Weighted clusters for the transverse-field Ising ferromagnet on a planar tiling (3³; 3⁹), J = (−1, −0.5), h = 3.5

Spins 1/2 with Pauli matrices X, Y, Z sit on an infinite planar tiling with the polygons (3³; 3⁹) around its vertices. Its 2D cell has two sites (A, B), and A(1,0) is A shifted by (1,0) cells. Each cell's six bonds form two symmetry classes:
class 1, J₁ = −1: A–A(1,0), A–A(0,1), A–A(1,−1) (making a connected net)
class 2, J₂ = −0.5: A–B, A–B(−1,0), A–B(0,−1) (making a connected net)
H = Σ J ZᵢZⱼ − h Σ Xᵢ counts each bond once, with h = 3.5. Bound the ground-state energy per site, e.

Bounds are rounded outwards (lower ones down, upper ones up). Unless stated otherwise, gaps and percentages come from the printed numbers.

Let z₁, z₂ be the means of ⟨ZZ⟩ over each class and x(A), x(B) those of ⟨X⟩ over each letter's sites. Then e = −1.5 z₁ − 0.75 z₂ − 1.75 x(A) − 1.75 x(B). A site's X term anticommutes with its half of its bonds, of norm 3.75 at an A site and 0.75 at a B site. Their squares add, so e ≥ −(1/2)√(3.5² + 3.75²) − (1/2)√(3.5² + 0.75²) ≥ −4.3546.

Any state bounds e from above. These repeat a unit along the given cell vectors, perhaps with commuting or disjoint gates on top, so that interval arithmetic can evaluate them on the infinite lattice.
optimized unit | repeated by | e ≤
two unentangled spins | (1,0) (0,1) | −3.8681
two spins with 6 commuting gates exp(−iθSᶻSᶻ), one a bond, in local axes | (1,0) (0,1) | −3.8791
one 16-site cluster | (3,−2) (1,2) | −3.8756
one 14-site cluster joined by two 4-site gates | (2,−3) (1,2) | −3.8785

For Anderson's cluster bound, spread one cell's total couplings, −3 for z₁, −1.5 for z₂, −3.5 for x(A) and −3.5 for x(B), over the matching terms in a cluster, to make an operator W. Averaged over its symmetry copies, ⟨W⟩ = 2e in the ground state, so e ≥ λ/2 for its lowest eigenvalue λ. The weights can be tuned, and other terms added with weights that cancel over equivalent places, since neither changes that average. These are six of 50 clusters tried with tuned weights, each the best trade-off of bound and simplicity in its size range, except IV, picked as a weaker contrast:
I, B with its three neighbours and one further site: B, A, A(1,0), A(0,1), A(1,1)
II, B with its three neighbours and three further sites: B, A, A(1,0), A(0,1), A(1,1), A(1,−1), A(−1,1)
III, B with its three neighbours and five further sites: B, A, A(1,0), A(0,1), A(1,1), A(1,−1), A(−1,1), A(−1,0), A(0,−1)
IV, a class-1 triangle with three of its 16 neighbours and three further sites: A, A(1,0), A(0,1), A(1,1), A(1,−1), A(−1,1), B(1,1), B(−2,1), B(1,−2)
V, a triangle with eight of its twelve neighbours: A, B, A(0,1), A(1,0), A(−1,1), A(1,1), A(1,−1), A(−1,0), A(−1,2), A(0,−1), A(0,2)
VI, B with its three neighbours and nine further sites: B, A, A(1,0), A(0,1), A(1,1), A(1,−1), A(−1,1), A(−1,0), A(0,−1), A(2,0), A(0,2), A(2,−1), A(−1,2)

The table has certified lower bounds on e, with the number of free weights in brackets. The gap is from a row's best bound to the best trial state's energy, relative to that energy's magnitude, 3.8791.
cluster | sites | bonds by class | equal weights | tuned weights | added pair terms | added three-site terms | gap | seconds
I | 5 | 5+3 | −3.9896 | −3.9707 (5) | −3.9693 (11) | −3.9693 (22) | 2.3% | 0.1
II | 7 | 9+3 | −3.9718 | −3.9234 (2) | −3.9213 (4) | −3.9213 (6) | 1.1% | 0.3
III | 9 | 14+3 | −3.9492 | −3.9020 (12) | −3.8967 (46) | −3.8956 (208) | 0.43% | 32
IV | 9 | 9+3 | −3.9727 | −3.9531 (2) | −3.9448 (4) | −3.9447 (6) | 1.7% | 0.3
V | 11 | 19+3 | −3.9418 | −3.8950 (15) | −3.8892 (74) | not run | 0.26% | 23
VI | 13 | 24+3 | −3.9430 | −3.8915 (6) | −3.8865 (29) | not run | 0.19% | 34
On VI, tuned weights close 81% of the gap from −3.9430 and added pair terms 7.8%. The 7 sites of II beat the 9 of IV by 0.0234.

Number the sites of III from 1 to 9. Each row's terms share its weight evenly.
for | terms | equal weight | mean in a ground state of that W | tuned weight
z₁ | 2–3, 2–4 | −3/7 | 0.748 | −0.9
z₁ | 2–6, 2–7 | −3/7 | 0.662 | −0.91
z₁ | 2–8, 2–9 | −3/7 | 0.647 | −0.9
z₁ | 3–4 | −3/14 | 0.713 | −0.06
z₁ | 3–5, 4–5 | −3/7 | 0.537 | −0.09
z₁ | 3–6, 4–7 | −3/7 | 0.625 | −0.12
z₁ | 6–9, 7–8 | −3/7 | 0.562 | −0.02
z₁ | 8–9 | −3/14 | 0.553 | 0
z₂ | 1–2 | −0.5 | 0.324 | −0.66
z₂ | 1–3, 1–4 | −1 | 0.317 | −0.84
x(A) | 2 | −0.4375 | 0.453 | −1.71
x(A) | 3, 4 | −0.875 | 0.557 | −0.79
x(A) | 5 | −0.4375 | 0.800 | −0.02
x(A) | 6, 7 | −0.875 | 0.688 | −0.53
x(A) | 8, 9 | −0.875 | 0.704 | −0.45
x(B) | 1 | −3.5 | 0.936 | −3.5
Equal weights let x(A) be 0.453 on site 2 but 0.800 on the equivalent site 5. Tuning gives these two terms the weights −1.7 and −0.020, and both means become 0.609 in a mixture of the tuned W's lowest states. With these rounded weights, interval Cholesky factorization proves W ≥ −7.8040, so e ≥ −3.9020.

That optimum still tells apart operators that the lattice makes equivalent. Added terms equalize the sets (a) and (b) in turn, each the best of up to four tried, using ten of the 34 further free weights.
set | added terms | mean just before its turn | weight
(a) | Z₂Z₅ | 0.619 | −0.25
(a) | Z₄Z₆, Z₃Z₇ | 0.637 | 0.05
(a) | Z₄Z₈, Z₃Z₉ | 0.638 | 0.08
(a) | Z₇Z₉, Z₆Z₈ | 0.644 | 0.12
(b) | Y₂Y₃, Y₂Y₄ | −0.069 | 0.07
(b) | Y₂Y₆, Y₂Y₇ | −0.069 | −0.09
(b) | Y₂Y₈, Y₂Y₉ | −0.070 | −0.27
(b) | Y₃Y₄ | −0.062 | 0
(b) | Y₃Y₅, Y₄Y₅ | −0.061 | 0.05
(b) | Y₃Y₆, Y₄Y₇ | −0.062 | 0
(b) | Y₇Y₈, Y₆Y₉ | −0.056 | 0.17
(b) | Y₈Y₉ | −0.053 | 0.07
The 16 earlier weights are now −0.84, −1.28, −1.7, −0.01, 0.07, −0.04, 0.53, 0.27, −0.75, −0.75, −2.49, −0.49, −0.08, −0.28, −0.16, −3.5. With this rounding, W ≥ −7.7985, so e ≥ −3.8993, a gain of 0.0027. With unrounded weights, the two steps bring 60% and 40% of the gain. The table's −3.8967 comes from a separate certificate, with all 46 free weights tuned to seven decimals.

The best lower bound is the table's entry for VI with added pair terms, whose certificate isn't printed. So −3.8865 ≤ e ≤ −3.8791, which is 0.0110 to 0.0184 below the unentangled state's −3.8681. Quantum Monte Carlo on 968 sites at temperature 1/10 gives an uncertified −3.8822 ± 0.0013.
uncertified mean | optimum of cluster VI | best trial state | difference × coefficient in e
z₁ | 0.6766 | 0.6993 | −0.0341
z₂ | 0.2921 | 0.2917 | 0.0003
x(A) | 0.5736 | 0.5506 | 0.0403
x(B) | 0.9420 | 0.9416 | 0.0007
The last column adds up to 0.0072, which differs from cluster VI's gap of 0.0074 owing to rounding.

Retuning cluster V, without added terms, at other values of h gives these bounds, beside its uncertified means:
h | e ≥ | z₁ | z₂ | x(A) | x(B)
0.5 | −2.2991 | 1.00 | 0.95 | 0.07 | 0.32
1.5 | −2.6420 | 0.95 | 0.68 | 0.22 | 0.72
2.5 | −3.1962 | 0.85 | 0.46 | 0.39 | 0.87
4.5 | −4.7280 | 0.39 | 0.17 | 0.81 | 0.97
5.5 | −5.6529 | 0.23 | 0.11 | 0.91 | 0.99
7.5 | −7.5932 | 0.12 | 0.07 | 0.97 | 0.99
Used as a trial state at another h, the original ground state has energy e + (−0.5 x(A) − 0.5 x(B))(h − 3.5), which can't be below that row's bound. Since e ≤ −3.8791, h = 4.5 gives 0.5 x(A) + 0.5 x(B) ≤ (−4.7280 + 3.8791)/(−1) ≤ 0.849 and h = 2.5 gives 0.5 x(A) + 0.5 x(B) ≥ (−3.1962 + 3.8791)/1 ≥ 0.682.